Bounds on the lowest ²E₁′ and ⁴A₂′ levels of three electrons on five charges 2/3 (regular pentagon, R = 2.5 bohr)

Three electrons move in the continuum around fixed point charges: X(1), X(2), X(3), X(4) and X(5) go round a regular pentagon of side R, where R = 2.5. In atomic units Ĥ = h₁ + h₂ + h₃ + 1/r₁₂ + 1/r₁₃ + 1/r₂₃, with h = −∇²/2 − (2/3)/r_X(1) − (2/3)/r_X(2) − (2/3)/r_X(3) − (2/3)/r_X(4) − (2/3)/r_X(5). Energies omit the Coulomb energy among the centres, 5·(4/9)/2.5 + 5·(4/9)/4.045 ≈ 1.438. The point group is D5h, with X(1) at (2.13, 0, 0) and the others placed by symmetry. In each of the sectors ²E₁′ (transforming like x) and ⁴A₂′, the levels are E₀ ≤ E₁ ≤ …, with each multiplet counted once. Enclose E₀.

Bounds are rounded outwards (lower ones and ρ down, upper ones up). Percentage gaps come from the printed numbers.

The simplest bound unites the centres. With the hydrogen-like g_A = −∇²/2 − (10/3)/r_A, h = (1/5)g_X(1) + (1/5)g_X(2) + (1/5)g_X(3) + (1/5)g_X(4) + (1/5)g_X(5), so dropping the repulsion and filling each g's shells gives at least −12.5 for doublets (1s² 2s) and −25/3 for quartets (1s 2s 2p). The states of h below −0.271 are counted by the eigenvalues above 1 of its Birman–Schwinger kernel. Expanding that in 1425 Sturmians, with a bound on the rest, shows that eigenvalue number 29 is at most 0.959, so there are only 28: 5×a₁′ + 4×e₁′ + 3×a₂″ + 3×e₂′ + 2×e₁″ + e₂″. Gaussian orbitals |i⟩ approximate those, and 2×e₂′ + 2×a₁′ + e₁″ + e₁′ more allow for correlation. Bounds on their residuals prove h ≥ Σ eᵢ|i⟩⟨i| − 0.271(1 − P), where P projects on all 38. These are the main ones used below, with their radius about the centre of charge and their e:

orbital | √⟨r²⟩ | e
1a₁′ | 2.18 | −1.2468
1e₁′ | 2.67 | −0.9934
1a₂″ | 3.15 | −0.7323
1e₂′ | 3.31 | −0.6828
2a₁′ | 4.1 | −0.6118
1e₁″ | 4.2 | −0.5191
2e₁′ | 5.4 | −0.4737

Without repulsion a configuration has its bare energy, the sum of its e. Bazley's projection restores part of the repulsion: by Cauchy–Schwarz, 1/r₁₂ is at least the operator that is (Q r₁₂ Q)⁻¹ on a set Q of orbital pairs and 0 elsewhere. One use of it is to split Ĥ into pairs, as half the sum of hᵢ + hⱼ + 2/rᵢⱼ. Each term is then above −1.702 (³E₁′) as a triplet and −1.809 (¹A₁′) as a singlet. That gives (3/4)(−1.702 − 1.809) ≥ −2.634 for doublets, which have on average 3/2 pairs of each kind, and (3/2)(−1.702) ≥ −2.553 for quartets, whose three pairs are all triplets. With the three projected repulsions kept together, a state with an electron outside P is only known to lie above the other two electrons' bound plus that electron's −0.271. That is a ceiling on the bounds, at −2.115 − 0.271 = −2.386 for doublets and −1.959 − 0.271 = −2.230 for quartets. With all pairs in Q, the sectors with the lowest bounds are:

sector | lowest configuration | bare | configurations | E₀ ≥
²E₁′ | (1a₁′)² 1e₁′ | −1.2468 − 1.2468 − 0.9934 = −3.4870 | 1965 | −2.497
²A₁′ | 1a₁′ (1e₁′)² | −1.2468 − 0.9934 − 0.9934 = −3.2336 | 1075 | ceiling
²A₂′ | 1a₁′ (1e₁′)² | −1.2468 − 0.9934 − 0.9934 = −3.2336 | 900 | ceiling
²E₂′ | 1a₁′ (1e₁′)² | −1.2468 − 0.9934 − 0.9934 = −3.2336 | 1957 | ceiling
²A₂″ | (1a₁′)² 1a₂″ | −1.2468 − 1.2468 − 0.7323 = −3.2259 | 927 | ceiling
⁴A₂′ | 1a₁′ (1e₁′)² | −1.2468 − 0.9934 − 0.9934 = −3.2336 | 464 | −2.391
⁴E₁″ | 1a₁′ 1e₁′ 1a₂″ | −1.2468 − 0.9934 − 0.7323 = −2.9725 | 806 | ceiling
⁴E₁′ | 1a₁′ 1e₁′ 1e₂′ | −1.2468 − 0.9934 − 0.6828 = −2.9230 | 884 | ceiling
⁴E₂′ | 1a₁′ 1e₁′ 1e₂′ | −1.2468 − 0.9934 − 0.6828 = −2.9230 | 878 | ceiling
⁴A₂″ | 1a₁′ 1e₁′ 1e₁″ | −1.2468 − 0.9934 − 0.5191 = −2.7593 | 416 | ceiling

The next bare energies in ²E₁′ are (1e₁′)³ at −2.9802, (1a₁′)² 2e₁′ at −2.9673 and 1a₁′ 1e₁′ 1e₂′ at −2.9230. The next bare energies in ⁴A₂′ are 1a₁′ 1e₁′ 2e₁′ at −2.7139, 1a₁′ (1e₂′)² at −2.6124 and (1e₁′)² 2a₁′ at −2.5986. With Q limited to pairs of the lowest orbitals (25 s in all), the ceiling and the first two levels' bounds are:

orbitals | ²E₁′ ceiling | E₀ ≥ | E₁ ≥ | ⁴A₂′ ceiling | E₀ ≥ | E₁ ≥
3 | −2.404 | −2.658 | −2.613 | −2.251 | −2.613 | −2.449
4 | −2.402 | −2.658 | −2.613 | −2.247 | −2.613 | −2.449
6 | −2.402 | −2.604 | −2.584 | −2.243 | −2.446 | −2.406
9 | −2.394 | −2.597 | −2.512 | −2.238 | −2.440 | −2.402
13 | −2.393 | −2.511 | −2.452 | −2.236 | −2.402 | −2.295
20 | −2.391 | −2.508 | −2.450 | −2.234 | −2.400 | −2.293
28 | −2.391 | −2.507 | ceiling | −2.234 | −2.399 | ceiling
33 | −2.388 | −2.502 | ceiling | −2.232 | −2.394 | ceiling
38 | −2.386 | −2.497 | ceiling | −2.230 | −2.391 | ceiling

For a normalized ψ of K symmetrized correlated Gaussians, λ = ⟨Ĥ⟩ is an upper bound and r = (Ĥ − λ)ψ is the residual. If λ < ρ ≤ E₁, then (Ĥ − E₀)(Ĥ − ρ) ≥ 0, which gives Temple's E₀ ≥ λ − ‖r‖²/(ρ − λ). Even with half its kinetic energy, h is certified to stay above −1.5. So with T the electrons' kinetic energy and any s > 0, Ĥ + c ≥ (T + s)/2 for c = 4.5 + s/2. Dividing the product by Ĥ + c discounts the residual's short wavelengths, and gives the weighted bound E₀ ≥ λ − μ(ρ + c)/(ρ − λ) for a certified μ ≥ 2⟨r|(T + s)⁻¹|r⟩. Both norms are rounded up far enough to cover the rounding of λ.

²E₁′ has ρ = −2.386, s = 1 and c = 5:

K | λ | ‖r‖² | μ | Temple's bound | weighted bound | seconds
1 | −2.405 | 0.366 | 0.115 | −21.7 | −18.227 | 0.3
2 | −2.432 | 0.287 | 0.0697 | −8.68 | −6.393 | 0.4
4 | −2.455 | 0.228 | 0.0394 | −5.76 | −3.948 | 0.8
8 | −2.473 | 0.165 | 0.0192 | −4.37 | −3.050 | 3.2
16 | −2.479 | 0.106 | 0.00894 | −3.62 | −2.731 | 6.9
32 | −2.4830 | 0.0761 | 0.00322 | −3.268 | −2.5698 | 24
64 | −2.4841 | 0.0392 | 0.00104 | −2.884 | −2.5119 | 92

In the last row ρ − λ = 0.0981, so the weighted bound subtracts 0.00104·2.614/0.0981 ≤ 0.0278.

⁴A₂′ has ρ = −2.23, s = 1 and c = 5:

K | λ | ‖r‖² | μ | Temple's bound | weighted bound | seconds
1 | −2.337 | 0.323 | 0.0779 | −5.36 | −4.354 | 0.2
2 | −2.365 | 0.245 | 0.0326 | −4.18 | −3.034 | 0.3
4 | −2.375 | 0.162 | 0.0160 | −3.50 | −2.681 | 0.8
8 | −2.3819 | 0.0979 | 0.00595 | −3.027 | −2.4905 | 2.6
16 | −2.3844 | 0.0685 | 0.00193 | −2.829 | −2.4191 | 8.0
32 | −2.3851 | 0.0351 | 0.000573 | −2.612 | −2.3954 | 26
64 | −2.38531 | 0.0171 | 0.000134 | −2.496 | −2.38770 | 110

In the last row ρ − λ = 0.15531, so the weighted bound subtracts 0.000134·2.77/0.15531 ≤ 0.00239.

Here are the lower bounds together. In brackets is each one's gap to the best upper bound, relative to the ionization energy (the ion's ground energy, from a separate trial function, less this level's upper bound: −2.109 + 2.484 = 0.375 for ²E₁′) and the mean electron repulsion (0.783 for ⁴A₂′).

method | ²E₁′ | ⁴A₂′
united centres | −12.5 (2671%) | −8.334 (760%)
bare | −3.4870 (267%) | −3.2336 (108%)
pairs | −2.634 (40%) | −2.553 (21%)
Bazley, 38 orbitals | −2.497 (3.4%) | −2.391 (0.73%)
Temple | −2.884 (107%) | −2.496 (14%)
weighted | −2.5119 (7.4%) | −2.38770 (0.31%)
E₀ ∈ | [−2.497, −2.4841] | [−2.38770, −2.38531]

⁴A₂′ − ²E₁′ is in [0.09640, 0.11169], and the first row whose bound on ⁴A₂′ proves that order is "Bazley, 38 orbitals". Adding at most 1.439 for the centres puts ²E₁′ below −1.045, at least 0.378 below separated centres with one 1s electron on a charge 2/3, one 1s electron on another charge 2/3 and one 1s electron on another charge 2/3 (−2/9 − 2/9 − 2/9 = −2/3), which is not the only way to break up. Adding at most 1.439 for the centres puts ⁴A₂′ below −0.946, at least 0.279 below separated centres with one 1s electron on a charge 2/3, one 1s electron on another charge 2/3 and one 1s electron on another charge 2/3. The lowest doublet is ²E₁′, as the same methods give at least −2.386 in every other sector. The lowest quartet is ⁴A₂′, as the same methods give at least −2.230 in every other sector. The last trial functions have these means, which are not bounds (Σ runs over the electrons or their pairs, and equivalent centres are averaged):

state | kinetic energy | r₁₂ | Σ1/rᵢⱼ | Σ1/r_X(1)
²E₁′ | 0.895 | 4.05 | 0.876 | 1.277
⁴A₂′ | 1.069 | 4.30 | 0.783 | 1.271